18 free fermions in a floor plan of twelve rectangles

· · · · A ·
B C D E F G
H I J K · L

The lettered columns are 1, 2, 3, 2, 1 and 1 wide, and the rows, from the top, 2, 3 and 3 high. Spinless fermions fill the lowest 18 levels λₙ of the continuum −∇² in their union, which has hard walls. Bound each level and the total energy. Which particle numbers close a shell?

Bounds, including those on the gaps between levels, are rounded outwards (lower ones down, upper ones up). Gaps and percentages come from the printed bounds.

With area 59, the Li–Yau bound on the sum is 2π×18²/59 ≥ 34.50. Cutting the region into rectangles, and freeing each side that isn't entirely wall, lowers every level. A rectangle's levels are π² times the sum of (half-waves/length)² along x and y:

piece | size | hard on | levels/π²
A | 1×2 | left, right, top | too high: 1 + (1/4)² = 17/16
BCDEHIJK | 8×6 | left, bottom, top | (1/16)² + (1/6)² = 73/2304; (3/16)² + (1/6)² = 145/2304; (1/16)² + (1/3)² = 265/2304; (5/16)² + (1/6)² = 289/2304; (3/16)² + (1/3)² = 337/2304; (5/16)² + (1/3)² = 481/2304; (7/16)² + (1/6)² = 505/2304; (1/16)² + (1/2)² = 65/256; (3/16)² + (1/2)² = 73/256; (7/16)² + (1/3)² = 697/2304; (9/16)² + (1/6)² = 793/2304; (5/16)² + (1/2)² = 89/256; (9/16)² + (1/3)² = 985/2304; (7/16)² + (1/2)² = 113/256; (1/16)² + (2/3)² = 1033/2304; (3/16)² + (2/3)² = 1105/2304; too high: (11/16)² + (1/6)² = 1153/2304
FG | 2×3 | right | (1/4)² + 0 = 1/16; (1/4)² + (1/3)² = 25/144; too high: (1/4)² + (2/3)² = 73/144
L | 1×3 | left, right, bottom | too high: 1 + (1/6)² = 37/36

Hard partitions raise every level:

piece | size | levels/π²
A | 1×2 | too high: 1 + (1/2)² = 5/4
BCDEHIJK | 8×6 | (1/8)² + (1/6)² = 25/576; (1/4)² + (1/6)² = 13/144; (1/8)² + (1/3)² = 73/576; (3/8)² + (1/6)² = 97/576; (1/4)² + (1/3)² = 25/144; (3/8)² + (1/3)² = 145/576; (1/8)² + (1/2)² = 17/64; (1/2)² + (1/6)² = 5/18; (1/4)² + (1/2)² = 5/16; (1/2)² + (1/3)² = 13/36; (3/8)² + (1/2)² = 25/64; (5/8)² + (1/6)² = 241/576; (1/8)² + (2/3)² = 265/576; (1/2)² + (1/2)² = 1/2; (5/8)² + (1/3)² = 289/576; (1/4)² + (2/3)² = 73/144; (3/8)² + (2/3)² = 337/576; too high: (3/4)² + (1/6)² = 85/144
FG | 2×3 | (1/2)² + (1/3)² = 13/36; too high: (1/2)² + (2/3)² = 25/36
L | 1×3 | too high: 1 + (1/3)² = 10/9

Crouzeix–Raviart levels μₙ on triangles of diameter at most h give 1/λₙ ≤ 1/μₙ + (0.1893h)² (Liu). This proves λ₂₀ ≥ 5.69, which lets the Lehmann–Goerisch method turn 19 piecewise polynomial Ritz functions into lower bounds. Level by level, there are four lower bounds and two upper ones:

n | ≥ cut | ≥ enclosing 10×8 box | ≥ Liu | ≥ Lehmann | ≤ Ritz | ≤ partitioned
1 | 0.312 | 0.252 | 0.417 | 0.41792 | 0.41793 | 0.429
2 | 0.616 | 0.548 | 0.832 | 0.83654 | 0.83655 | 0.892
3 | 0.621 | 0.715 | 1.215 | 1.22058 | 1.22059 | 1.251
4 | 1.135 | 1.011 | 1.412 | 1.42298 | 1.42300 | 1.663
5 | 1.237 | 1.042 | 1.681 | 1.69091 | 1.69092 | 1.714
6 | 1.443 | 1.486 | 1.978 | 1.99600 | 1.99601 | 2.485
7 | 1.713 | 1.505 | 2.526 | 2.54819 | 2.54820 | 2.622
8 | 2.060 | 1.733 | 2.595 | 2.61590 | 2.61592 | 2.742
9 | 2.163 | 1.782 | 2.769 | 2.79794 | 2.79796 | 3.085
10 | 2.505 | 2.195 | 3.040 | 3.06935 | 3.06936 | 3.565
11 | 2.814 | 2.276 | 3.507 | 3.54966 | 3.54969 | 3.565
12 | 2.985 | 2.566 | 3.724 | 3.77326 | 3.77330 | 3.856
13 | 3.396 | 2.621 | 3.957 | 4.01274 | 4.01279 | 4.130
14 | 3.431 | 2.862 | 4.406 | 4.47904 | 4.47917 | 4.541
15 | 4.219 | 2.967 | 4.533 | 4.60774 | 4.60790 | 4.935
16 | 4.356 | 3.084 | 4.702 | 4.77765 | 4.77784 | 4.952
17 | 4.425 | 3.355 | 4.898 | 4.97442 | 4.97481 | 5.004
18 | 4.733 | 3.707 | 5.072 | 5.17417 | 5.17472 | 5.775

Below, bracketing sums the cut and partitioned columns, and the finer Liu row and the last row sum theirs. The other rows are separate runs. Rows with a polynomial degree use Lehmann–Goerisch and Ritz, on meshes that are plain or graded towards the re-entrant corners. Liu's totals are compared with the last upper bound.

method | size | total ≥ | total ≤ | gap/upper | time
bracketing | 4 and 4 pieces | 44.1 | 57.3 | 23% | –
Liu, h = 1.0 | 512 edges | 45.22 | – | 16% | 70 ms
Liu, h = 0.25 | 8528 edges | 53.26 | – | 1.3% | 1.4 s
degree 2 | 153 functions | no bound, as Ritz value 19 is 5.916 | 56.28 | – | 10 ms
degree 3 | 364 functions | 51.9 | 54.3 | 4.4% | 50 ms
degree 3, graded | 826 functions | 52.9 | 54.2 | 2.4% | 70 ms
degree 5, graded | 3676 functions | 53.9649 | 53.9667 | 0.0033% | 0.3 s

With λ₁₉ ≥ 5.52373, the lower bounds' mean spacing is 0.284. The widest proved gaps follow six particles (at least 0.552, or 1.9 spacings), ten particles (at least 0.480, or 1.7 spacings) and 13 particles (at least 0.466, or 1.6 spacings). Even the narrowest, after seven particles, is at least 0.067, so all 18 levels are simple.